Testing a local energy with a kink for a cubic-plus-quartic potential on the line

(a) A particle on the line has H = −d²/dx² + V with V = x⁴ + |x|³/4 (ħ²/2m = 1). E₀ is its lowest energy. It is claimed that ξ = exp(|x|/4 − 2x²/3) has Hξ/ξ ≥ C = 7/6 for x ≠ 0, and hence that E₀ ≥ C. Check the argument and its conclusion.
(b) As in (a), with V = x⁴ + |x|³, ξ = exp(|x|/4 − 3x²/4) and C = 71/50.
(c) As in (a), with V = x⁴ + 4|x|³, ξ = exp(|x|/4 − 9x²/8) and C = 2.

Bounds are rounded outwards (lower ones down, upper ones up). Gaps and percentages come from the rounded numbers as printed.

(a) The ground state has no node, so work among even states. By symmetry all formulas are written for x > 0.

With W = −ξ′/ξ = 4x/3 − 1/4 and U = V + W′ − W²,
  W′ = 4/3 and W² = 16x²/9 − 2x/3 + 1/16
  U = x⁴ + x³/4 − 16x²/9 + 2x/3 + 61/48
  U − 7/6 = x⁴ + x³/4 − 16x²/9 + 2x/3 + 5/48 = (x − 3/4)²(x² + 7x/4 + 23/144) + (1/8)(x − 5/16)² + 13/6144 ≥ 0
so the premise is right. But W jumps from 1/4 to −1/4 at the origin, which adds −(1/2)δ(x) to U. The argument proves only H + (1/2)δ(x) ≥ 7/6.

The state ψ = e^(−a²x²/2) has ⟨xⁿ⁺²⟩/⟨xⁿ⟩ = (n + 1)/(2a²) and ⟨x⟩ = 1/(√π·a), and kinetic energy a²/2. So ⟨H⟩ = a²/2 + 3/(4a⁴) + 1/(4√π·a³), which has a minimum near a = 1.23, and a = 5/4 gives E₀ ≤ 25/32 + 192/625 + 16/(125√π) < 1.1607. That is less than C, so the conclusion is false.

A valid lower bound. For real W(x), integrating ‖ψ′ + Wψ‖² by parts gives H = A†A + U, with A = d/dx + W and U = V + W′ − W² (W(0) = 0 leaves no boundary term). As A†A ≥ 0, E₀ ≥ inf U, and a number lies under U if the difference can be written with no negative term. With W = bx² + ax, U = (1 − b²)x⁴ + (1/4 − 2ab)x³ − a²x² + 2bx + a, and inf U is largest near a = 1.03 and b = 0.367. For W = 8x²/25 + 26x/25,
  W′ = 16x/25 + 26/25 and W² = 64x⁴/625 + 416x³/625 + 676x²/625
  U = 561x⁴/625 − 1039x³/2500 − 676x²/625 + 16x/25 + 26/25
  U − 1 = (x − 5/6)²(561x²/625 + 3312x/3125 + 36/625) + 257x³/12500 + 29x²/7500 ≥ 0
so E₀ ≥ 1.

So 1.0000 ≤ E₀ ≤ 1.1607, a gap of 14% of the zero-point energy. Numerically (uncertified) E₀ ≈ 1.14018. On the same scale the lower bound misses it by 12%, and the upper by 1.8%. C ≈ 1.16667 lies above the numerical E₀ by 2.3% of that scale.

(b) With W = −ξ′/ξ = 3x/2 − 1/4 and U = V + W′ − W²,
  W′ = 3/2 and W² = 9x²/4 − 3x/4 + 1/16
  U = x⁴ + x³ − 9x²/4 + 3x/4 + 23/16
  U − 71/50 = x⁴ + x³ − 9x²/4 + 3x/4 + 7/400 = x(x − 3/5)²(x + 11/5) + (3/100)(x − 7/10)² + 7/2500 ≥ 0
so the premise is right. But W jumps from 1/4 to −1/4 at the origin, which adds −(1/2)δ(x) to U. The argument proves only H + (1/2)δ(x) ≥ 71/50.

The state ψ = e^(−a²x²/2) has ⟨xⁿ⁺²⟩/⟨xⁿ⟩ = (n + 1)/(2a²) and ⟨x⟩ = 1/(√π·a), and kinetic energy a²/2. So ⟨H⟩ = a²/2 + 3/(4a⁴) + 1/(√π·a³), which has a minimum near a = 1.32, and a = 4/3 gives E₀ ≤ 8/9 + 243/1024 + 27/(64√π) < 1.365. That is less than C, so the conclusion is false.

A valid lower bound. With W = bx² + ax, U = (1 − b²)x⁴ + (1 − 2ab)x³ − a²x² + 2bx + a, and inf U is largest near a = 1.24 and b = 0.413. For W = 2x²/5 + 5x/4,
  W′ = 4x/5 + 5/4 and W² = 4x⁴/25 + x³ + 25x²/16
  U = 21x⁴/25 − 25x²/16 + 4x/5 + 5/4
  U − 123/100 = 21x⁴/25 − 25x²/16 + 4x/5 + 1/50 = (x − 4/5)²(21x²/25 + 168x/125 + 249/10000) + (127/5000)(x − 2/5)² ≥ 0
so E₀ ≥ 123/100 = 1.23.

So 1.230 ≤ E₀ ≤ 1.365, a gap of 10% of the zero-point energy. Numerically (uncertified) E₀ ≈ 1.3465. On the same scale the lower bound misses it by 8.7%, and the upper by 1.4%. C = 1.42 lies above the numerical E₀ by 5.5% of that scale.

(c) With W = −ξ′/ξ = 9x/4 − 1/4 and U = V + W′ − W²,
  W′ = 9/4 and W² = 81x²/16 − 9x/8 + 1/16
  U = x⁴ + 4x³ − 81x²/16 + 9x/8 + 35/16
  U − 2 = x⁴ + 4x³ − 81x²/16 + 9x/8 + 3/16 = (x − 7/12)²(x² + 31x/6 + 27/49) + 29x²/392 + 59x/6048 ≥ 0
so the premise is right. But W jumps from 1/4 to −1/4 at the origin, which adds −(1/2)δ(x) to U. The argument proves only H + (1/2)δ(x) ≥ 2.

The state ψ = e^(−a²x²/2) has ⟨xⁿ⁺²⟩/⟨xⁿ⟩ = (n + 1)/(2a²) and ⟨x⟩ = 1/(√π·a), and kinetic energy a²/2. So ⟨H⟩ = a²/2 + 3/(4a⁴) + 4/(√π·a³), which has a minimum near a = 1.54, and a = 3/2 gives E₀ ≤ 9/8 + 4/27 + 32/(27√π) < 1.942. That is less than C, so the conclusion is false.

A valid lower bound. With W = bx² + ax, U = (1 − b²)x⁴ + (4 − 2ab)x³ − a²x² + 2bx + a, and inf U is largest near a = 1.82 and b = 0.602. For W = 3x²/5 + 9x/5,
  W′ = 6x/5 + 9/5 and W² = 9x⁴/25 + 54x³/25 + 81x²/25
  U = 16x⁴/25 + 46x³/25 − 81x²/25 + 6x/5 + 9/5
  U − 9/5 = 16x⁴/25 + 46x³/25 − 81x²/25 + 6x/5 = x(x − 2/3)²(16x/25 + 202/75) + x²/15 + 2x/675 ≥ 0
so E₀ ≥ 9/5 = 1.8.

So 1.800 ≤ E₀ ≤ 1.942, a gap of 7.4% of the zero-point energy. Numerically (uncertified) E₀ ≈ 1.9218. On the same scale the lower bound misses it by 6.3%, and the upper by 1.1%. C = 2 lies above the numerical E₀ by 4.1% of that scale.